Freezing one spin at a time: a lower bound for a 12-site piece of the triangular lattice in the Hubbard model

The sites, with one orbital each, lie on a triangular grid:

           1
 2   3       4   5
   6   7   8   9  10
11  12

The 18 nearest-neighbour bonds are 2–3, 4–5, 6–7–8–9–10, 11–12, 1–4, 2–6, 3–6, 3–7, 4–8, 4–9, 5–9, 5–10, 6–11, 6–12 and 7–12. The Hamiltonian is H = −t Σ hᵢⱼ + U Σ nᵢ↑nᵢ↓, where hᵢⱼ = Σσ (c†ᵢσ cⱼσ + h.c.) hops along a bond. Here t = 1 and U = 8, so energies are in units of t.

We bound E₀, the lowest energy of this finite lattice model with 12 electrons, from below using only 12×12 matrices.

Bounds are rounded outwards (lower ones down, upper ones up), unless marked “about”. Gaps and percentages come from the printed numbers.

The one-electron levels are −3.348, −2.966, −1, −0.956, −0.558, 0.219, 0.736, 1, 1.362, 1.554, 1.781 and 2.177, so 12 free electrons close a shell below a gap of 0.517. Minimizing the one-body part and the interaction separately gives about −17.22. From above, the best determinant found, which breaks spin symmetry with |n↑ − n↓| up to 0.97, gives −3.432 and a Lanczos vector of spin 0 over 853,776 determinants gives E₀ ≤ −4.483, a correlation energy of 1.051.

Every multiplet has a state with six electrons of each spin. Write H = H↑ + H↓, where H↑ has the up spins' one-body terms and half of the interaction. The down electrons don't move in H↑ (a Falicov–Kimball model), so its minimum is found by freezing them on six sites, raising those by 4, and filling the lowest six levels. H↓ has the same minimum. There are 924 patterns, in 560 symmetry classes, and all were bounded in interval arithmetic in 0.02 s. These are the lowest eight and the highest two. A bond is cut if just one of its ends holds a frozen electron.

frozen on | equivalent patterns | bonds cut | moving electrons there | energy ≥
{3, 4, 6, 9, 10, 12} | 1 | 13 | 0.63 | −3.2481
{3, 5, 6, 8, 9, 12} | 1 | 13 | 0.63 | −3.2186
{3, 4, 5, 6, 9, 12} | 1 | 12 | 0.66 | −3.1345
{3, 4, 5, 6, 8, 12} | 1 | 13 | 0.61 | −3.1110
{1, 3, 5, 6, 9, 12} | 1 | 13 | 0.60 | −3.0967
{3, 4, 6, 8, 10, 12} | 1 | 14 | 0.57 | −3.0936
{2, 4, 6, 7, 9, 10} | 2 | 13 | 0.59 | −3.0766
{2, 4, 6, 7, 9, 11} | 1 | 13 | 0.58 | −3.0745
{2, 3, 6, 7, 11, 12} | 1 | 1 | 1.03 | −1.2609
{1, 4, 5, 8, 9, 10} | 1 | 1 | 0.98 | −0.9937

With {3, 4, 6, 9, 10, 12} frozen, the filled levels are −1.851, −1.142, −0.481, −0.236, −0.135 and 0.597, and the next is 3.658. Before rounding, the filled levels add up to the table's first energy, so E₀ ≥ 2×(−3.2481) = −6.4962. That closes 84% of the distance from −17.22 to the upper bound and leaves 192% of the correlation energy.

Nothing yet makes the frozen and the moving electrons share one density, as the two spins do at Sᶻ = 0 in any multiplet. Adding Σ wᵢ(nᵢ↑ − nᵢ↓) to H↑ and subtracting it from H↓ leaves H unchanged, and keeps the halves mirror images. A moving electron now pays wᵢ and a frozen one −wᵢ. The table gives mean densities per spin and site for the pattern above, each rounded on its own, and tuned values of w, with w₁ = 0.

equivalent sites | frozen | moving | trial state | w
1 | 0 | 0.96 | 0.50 | 0
2, 11 | 0 | 0.91 | 0.50 | −0.09
3, 12 | 1 | 0.10 | 0.50 | −0.2
4 | 1 | 0.13 | 0.50 | −0.09
5 | 0 | 0.84 | 0.50 | −0.15
6 | 1 | 0.14 | 0.51 | −0.21
7 | 0 | 0.85 | 0.49 | −0.23
8 | 0 | 0.90 | 0.50 | −0.09
9 | 1 | 0.11 | 0.50 | −0.18
10 | 1 | 0.06 | 0.49 | −0.11

lowest patterns now | bonds cut | filled levels' sum ≥ | Σw over the pattern | energy ≥
{3, 4, 6, 8, 10, 12} | 14 | −3.8401 | −0.9 | −2.9401
{1, 3, 6, 8, 10, 12} | 13 | −3.7491 | −0.81 | −2.9391
{2, 4, 6, 7, 9, 11} | 13 | −3.8278 | −0.89 | −2.9378
{2, 4, 7, 9, 10, 11} | 14 | −3.7276 | −0.79 | −2.9376
{1, 2, 5, 8, 9, 11} | 11 | −3.5324 | −0.6 | −2.9324
{3, 4, 6, 9, 10, 12} | 13 | −3.9221 | −0.99 | −2.9321

So E₀ ≥ 2×(−2.9401) = −5.8802, and the gap shrinks by 31%, to 133% of the correlation energy. For other U and electron numbers N the same steps give:

U | N | a lowest pattern at w = 0 | bonds cut | E₀ ≥ | with tuned w | E₀ ≤ (determinant)
−4 | 12 | {1, 2, 5, 7, 8, 11} | 13 | −34.041 | −33.363 | −31.408
0.5 | 12 | {3, 4, 5, 6, 9, 12} | 12 | −16.042 | −15.731 | −15.661
2 | 12 | {3, 4, 5, 6, 9, 12} | 12 | −13.045 | −12.111 | −11.067
4 | 12 | {3, 4, 6, 9, 10, 12} | 13 | −10.041 | −9.060 | −6.399
16 | 12 | {3, 4, 6, 9, 10, 12} | 13 | −3.476 | −3.349 | −1.742
8 | 6 | {1, 2, 3} | 4 | −13.483 | −12.543 | −10.121
8 | 8 | {1, 2, 4, 10} | 7 | −12.897 | −12.452 | −9.245
8 | 10 | {1, 3, 5, 8, 12} | 13 | −10.593 | −10.343 | −7.374
8 | 14 | {3, 4, 6, 7, 8, 9, 12} | 8 | 4.863 | 6.235 | 9.120
8 | 16 | {3, 4, 5, 6, 7, 8, 9, 12} | 7 | 20.295 | 21.063 | 23.605
8 | 18 | {1, 2, 3, 4, 5, 6, 7, 8, 12} | 6 | 37.715 | 38.263 | 39.391